Nucleation of superconductivity in a film in a reversing magnetic field

The linearized Ginzburg–Landau operator H = −∂²/∂x² + (−i∂/∂y − A(x))² acts in the continuum strip, with ∂ψ/∂x = 0 at x = 0 and ∂ψ/∂x = 0 at x = 3.5. The field B = A′ is 0 for 0 < x < 2, 0.5 for 2 < x < 3 and −0.5 for 3 < x < 3.5, and A(0) = 0. Enclose E, the bottom of the spectrum.

Bounds are rounded outwards (lower ones down, upper ones up), and the least values of G and the parabolas' minima are rounded down. Gaps come from the printed numbers.

Here A = 0, ½x − 1 and −½x + 2 in turn. For ψ = e^(iky)f(x), the potential for f is (A − k)², with lowest level E(k).

From above, take f = 1 on 0 < x < 3.5. It has ∫f′² = 0.
x | ∫f² | ∫Af² | ∫A²f²
0 to 2 | 2 | 0 | 0
2 to 3 | 1 | 1/4 | 1/12
3 to 3.5 | 1/2 | 3/16 | 7/96
The best k is ⟨A⟩ ≈ 0.1250, with energy 0 + 0.04464 − 0.01563, so E ≤ 0.030.

At k = 0.1, for any continuous F, expanding ∫(f′ + Ff)² ≥ 0 bounds E(k) by the least of G = F′ − F² + (A − 0.1)².
x | F | G | least
0 to 0.25 | 0 | 0.01 | 0.010
0.25 to 0.5 | 0 | 0.01 | 0.010
0.5 to 0.75 | 0 | 0.01 | 0.010
0.75 to 1 | 0 | 0.01 | 0.010
1 to 1.25 | 0 | 0.01 | 0.010
1.25 to 1.5 | 0 | 0.01 | 0.010
1.5 to 1.75 | 0 | 0.01 | 0.010
1.75 to 2 | 0 | 0.01 | 0.010
2 to 2.25 | −0.08 + 0.04x | 1.2436 − 1.0936x + 0.2484x² | 0.039
2.25 to 2.5 | −0.08 + 0.04x | 1.2436 − 1.0936x + 0.2484x² | 0.040
2.5 to 2.75 | 0.02 | 1.2096 − 1.1x + 0.25x² | 0.022
2.75 to 3 | 0.13 − 0.04x | 1.1531 − 1.0896x + 0.2484x² | 0.035
3 to 3.25 | 0.13 − 0.04x | 3.5531 − 1.8896x + 0.2484x² | 0.035
3.25 to 3.5 | 0 | 3.61 − 1.9x + 0.25x² | 0.022
The boundary terms have the right sign, as F(0) = 0 ≥ 0 and F(3.5) = 0 ≤ 0, so E(0.1) ≥ 0.010, against an uncertified estimate of 0.029.

A ranges from 0 to 0.5, and beyond those k the potential only rises. In between, E(k) − k² is a minimum of functions linear in k, so it's concave and lies above its chords. Fine step potentials bound E(k) at each node:
k | E(k) ≥ | parabola below E back to the last node (rounded) | its minimum
0 | 0.040 | – | –
0.1 | 0.028 | k² − 0.2200k + 0.0400 | 0.028 at 0.1
0.2 | 0.034 | k² − 0.2400k + 0.0420 | 0.027 at 0.12
0.5 | 0.158 | k² − 0.2867k + 0.0513 | 0.034 at 0.2
The weakest stretch, 0.1 to 0.2, gives E ≥ 0.027.

Finite elements at k = 0.117 give E ≤ 0.028505. Adding nodes where the bound is weakest, with each E(k) bounded to five places:
nodes | weakest k | lower | gap/max abs(B) | seconds
2 | 0.13 | 0.0232 | 0.011 | 0.07
4 | 0.12 | 0.02832 | 3.7e-4 | 0.1
5 | 0.12 | 0.028487 | 3.6e-5 | 0.1
With 5 nodes, the parabolas stay above the unrounded upper bound outside [0.1, 0.2], so any minimizing k lies there.

At k = 0.117, ⟨x⟩ ≈ 1.70, ⟨(A − k)²⟩ ≈ 0.0279 and E″ ≈ 1.8, and the regions hold 0.59345, 0.27477 and 0.13178 of the state (uncertified).